Rydberg blockade on an 11-site fragment of the body-centred cubic lattice, at detuning Δ = 2

Among 11 atoms, the blockaded pairs are 1–5, 2–6, 3–7, 3–8, 4–8, 4–9, 5–7, 5–8, 6–8, 6–9, 7–10, 8–10, 8–11, 9–11. No such pair may be doubly excited. In units of half the Rabi frequency, H = −Σ σˣᵢ − Δk on the allowed configurations, where k counts excited atoms and Δ = 2. Bound the lowest energy E₀.

Bounds, including those on Hψ/ψ, ⟨k⟩ and the cliques' levels, are rounded outwards (lower ones down, upper ones up). Widths come from the printed bounds.

Keeping the blockade only inside the cliques {1,5}, {2,6}, {3,7}, {4,9}, {8,11}, {10} enlarges the space, which can only lower the energy. Each clique is then a superatom whose drive grows as √size, with lowest level −(2 + √(4 + 4×2))/2 > −2.733 and −(2 + √(4 + 4×1))/2 > −2.415, so E₀ ≥ −5×2.733 − 2.415 = −16.08.

Off-diagonal elements are ≤ 0, so E₀ ≥ min Hψ/ψ for any ψ > 0 (Barta). The N(k) configurations with k excitations leave at most F(k) atoms free to be excited. Take ψ = 1.37ᵏ. Then Hψ/ψ (last column) is lowest for an excited set that leaves the most free:
k | N | such a set | its free atoms | F | −k/1.37 − 2k − 1.37F ≥
0 | 1 | {} | {1…11} | 11 | −15.07
1 | 11 | {1} | {2,3,4,6…11} | 9 | −15.06
2 | 41 | {1,2} | {3,4,7…11} | 7 | −15.05
3 | 70 | {1,3,10} | {2,4,6,9,11} | 5 | −15.04
4 | 60 | {3,4,10,11} | {1,2,5,6} | 4 | −16.4
5 | 25 | {1,3,4,10,11} | {2,6} | 2 | −16.39
6 | 4 | {1,2,3,4,10,11} | {} | 0 | −16.38
So this ψ gives E₀ ≥ −16.40. From above, ψ = 2.2ᵏ weights the rows by N×4.84ᵏ ≈ 1, 53.2, 960, 7937, 32,926, 66,400, 51,420. The unrounded weights give ⟨k⟩ ≥ 4.997, so E₀ ≤ −(2 + 2/2.2)⟨k⟩ ≤ −14.53.

Now let ψ be any function of k. Barta gives E₀ ≥ −16.25 if every ratio r(k) = ψ(k+1)/ψ(k) has F(k)r(k) ≤ 16.25 − 2k − k/r(k−1). Rounding each down:
  r(0) = 16.25/11 → 1.477
  r(1) = (16.25 − 2 − 1/1.477)/9 → 1.508
  r(2) = (16.25 − 4 − 2/1.508)/7 → 1.56
  r(3) = (16.25 − 6 − 3/1.56)/5 → 1.665
  r(4) = (16.25 − 8 − 4/1.665)/4 → 1.461
  r(5) = (16.25 − 10 − 5/1.461)/2 → 1.413
and finally 16.25 − 12 − 6/1.413 ≈ 0.0037 ≥ 0. This is a tridiagonal eigenproblem with squared off-diagonals (k+1)F(k) = 11, 18, 21, 20, 20, 12. Rayleigh's upper bound replaces F(k) by its mean (k+1)N(k+1)/N(k), giving 11, 2²×41/11 ≈ 14.9, 3²×70/41 ≈ 15.4, 4²×60/70 ≈ 13.7, 5²×25/60 ≈ 10.4, 6²×4/25 ≈ 5.76.

Or each excited atom brings its own factor:
atoms | neighbours | factor | true occupation ≈
1, 2 | 1: {5} | 1.37 | 0.40
3, 4, 10, 11 | 3: {7,8} | 1.96 | 0.85
5, 6 | 5: {1,7,8} | 1.37 | 0.39
7, 9 | 7: {3,5,10} | 0.74 | 0.002
8 | 8: {3,4,5,6,10,11} | 0.74 | <0.0001
Of the 212 configurations, none is worse than the first of these three:
  none excited, all free: −4×1.37 − 4×1.96 − 3×0.74 ≥ −15.540
  {1} excited, {2,3,4,6…11} free: −2 − 1/1.37 − 2×1.37 − 4×1.96 − 3×0.74 ≥ −15.530
  {3,4,10,11} excited, {1,2,5,6} free: −8 − 4/1.96 − 4×1.37 ≥ −15.521
So E₀ ≥ −15.540, against −16.40 with one factor.

Barta's and Rayleigh's bounds, each optimized separately, with parameters counted after symmetry and widths relative to the 3.1296 that driving provably gains below −12:
  ψ(k), from the two tridiagonal eigenvalues (6 parameters): [−16.2473, −14.5471], 54%
  a factor per excited atom (5 parameters): [−15.5099, −15.1289], 12%
  × a function of k (10 parameters): [−15.3524, −15.1290], 7.1%
  × a factor per free atom (14 parameters): [−15.1392, −15.1295], 0.31%
  × second-neighbour pair factors (21 parameters): [−15.1335, −15.1295], 0.13%
  eigenvector (all 212 configurations): [−15.1297, −15.1296]

Eigenvectors also give E₀ ≥ −13.9039 at Δ = 1.75 and −16.391 at 2.25. By concavity in Δ, the ground state's ⟨k⟩ lies between 4(15.1296 − 13.9039) = 4.9028 and 4(16.391 − 15.1296) = 5.0456.